Five impenetrable particles of unequal masses

Point particles of masses 1, 1, 2, 2 and 2 keep that order in a hard box of length 1. H = −Σ(1/mᵢ)∂ᵢ², and ψ vanishes at every contact, so this is a billiard in a 5-simplex. Bound its ground energy E, in units of π².

Bounds are rounded outwards (lower ones down, upper ones up). Percentages come from the printed bounds.

Equal masses m are free fermions with E = 55/m, and adding mass lowers E, so 55/2 ≤ E ≤ 55.

Let s₀, …, s₅ be the gaps. Their product φ is positive, and its local energy Hφ/φ, whose minimum is a lower bound (Barta), is 2/(s₀s₁) + 2/(s₁s₂) + 1/(s₂s₃) + 1/(s₃s₄) + 1/(s₄s₅). Apply AM–GM with the weights (8, 6, 5, 5, 6)/30. The resulting monomial is least at s = (8, 14, 11, 10, 11, 6)/60, so π²E ≥ 8×30³/(6¹²·8¹⁶·10²⁰·11²²·12⁶·14¹⁴)^(1/30), or E ≥ 23.23.

Dropping the kinetic energy of every (k + 1)-th particle turns it into a wall that may stand anywhere. A block between walls costs e/length², and by Hölder the blocks together cost at least (Σ∛e)³. Unequal blocks are triangles and tetrahedra, certified by finite elements. Their e and all cube roots are rounded down.

k | frozen particles | blocks' masses and e | cost
1 | 1, 3, 5 | (1) 1; (2) 1/2 | (1 + 0.793)³ ≥ 5.764
1 | 2, 4 | (1) 1; (2) 1/2; (2) 1/2 | (1 + 0.793 + 0.793)³ ≥ 17.29
2 | 1, 4 | (1, 2) 3.643; (2) 1/2 | (1.538 + 0.793)³ ≥ 12.66
2 | 2, 5 | (1) 1; (2, 2) 5/2 | (1 + 1.357)³ ≥ 13.09
2 | 3 | (1, 1) 5; (2, 2) 5/2 | (1.709 + 1.357)³ ≥ 28.82
3 | 1, 5 | (1, 2, 2) 9.163 | (2.092)³ ≥ 9.155
3 | 2 | (1) 1; (2, 2, 2) 7 | (1 + 1.912)³ ≥ 24.69
3 | 3 | (1, 1) 5; (2, 2) 5/2 | (1.709 + 1.357)³ ≥ 28.82
3 | 4 | (1, 1, 2) 11.25; (2) 1/2 | (2.240 + 0.793)³ ≥ 27.90

Each particle moves in k of its k + 1 rows, so E ≥ 5.764 + 17.29 ≥ 23.05, E ≥ (12.66 + 13.09 + 28.82)/2 ≥ 27.28 and E ≥ (9.155 + 24.69 + 28.82 + 27.90)/3 ≥ 30.18. From above, try Πsᵃ, with a power a for each gap.

gap | adjacent Σ1/m | a | Σ(1/m)/(2a − 1) | mean s
s₀ | 1 | 5/4 | 2/3 | 3.5/21.5 = 0.163
s₁ | 1 + 1 = 2 | 3/2 | 1 | 4/21.5 = 0.186
s₂ | 1 + 1/2 = 3/2 | 3/2 | 3/4 | 4/21.5 = 0.186
s₃ | 1/2 + 1/2 = 1 | 5/4 | 2/3 | 3.5/21.5 = 0.163
s₄ | 1/2 + 1/2 = 1 | 5/4 | 2/3 | 3.5/21.5 = 0.163
s₅ | 1/2 | 1 | 1/2 | 3/21.5 = 0.140

With Σ(2a + 1) = 21.5 and the fourth column's sum, Dirichlet's integral gives π²E ≤ 20.5×19.5×(17/4)/4. A polynomial factor improves on it:

degree | terms | E ≤ | excess over 30.18 | time
0 | 1 | 43.04 | 43% | 4 ms
1 | 6 | 42.72 | 42% | 5 ms
2 | 21 | 39.37 | 30% | 5 ms
3 | 56 | 38.73 | 28% | 8 ms

So 30.18 ≤ E ≤ 38.73, where the lower bound is that of k = 3. The last trial state has the mean gaps (0.161, 0.203, 0.187, 0.162, 0.159, 0.128).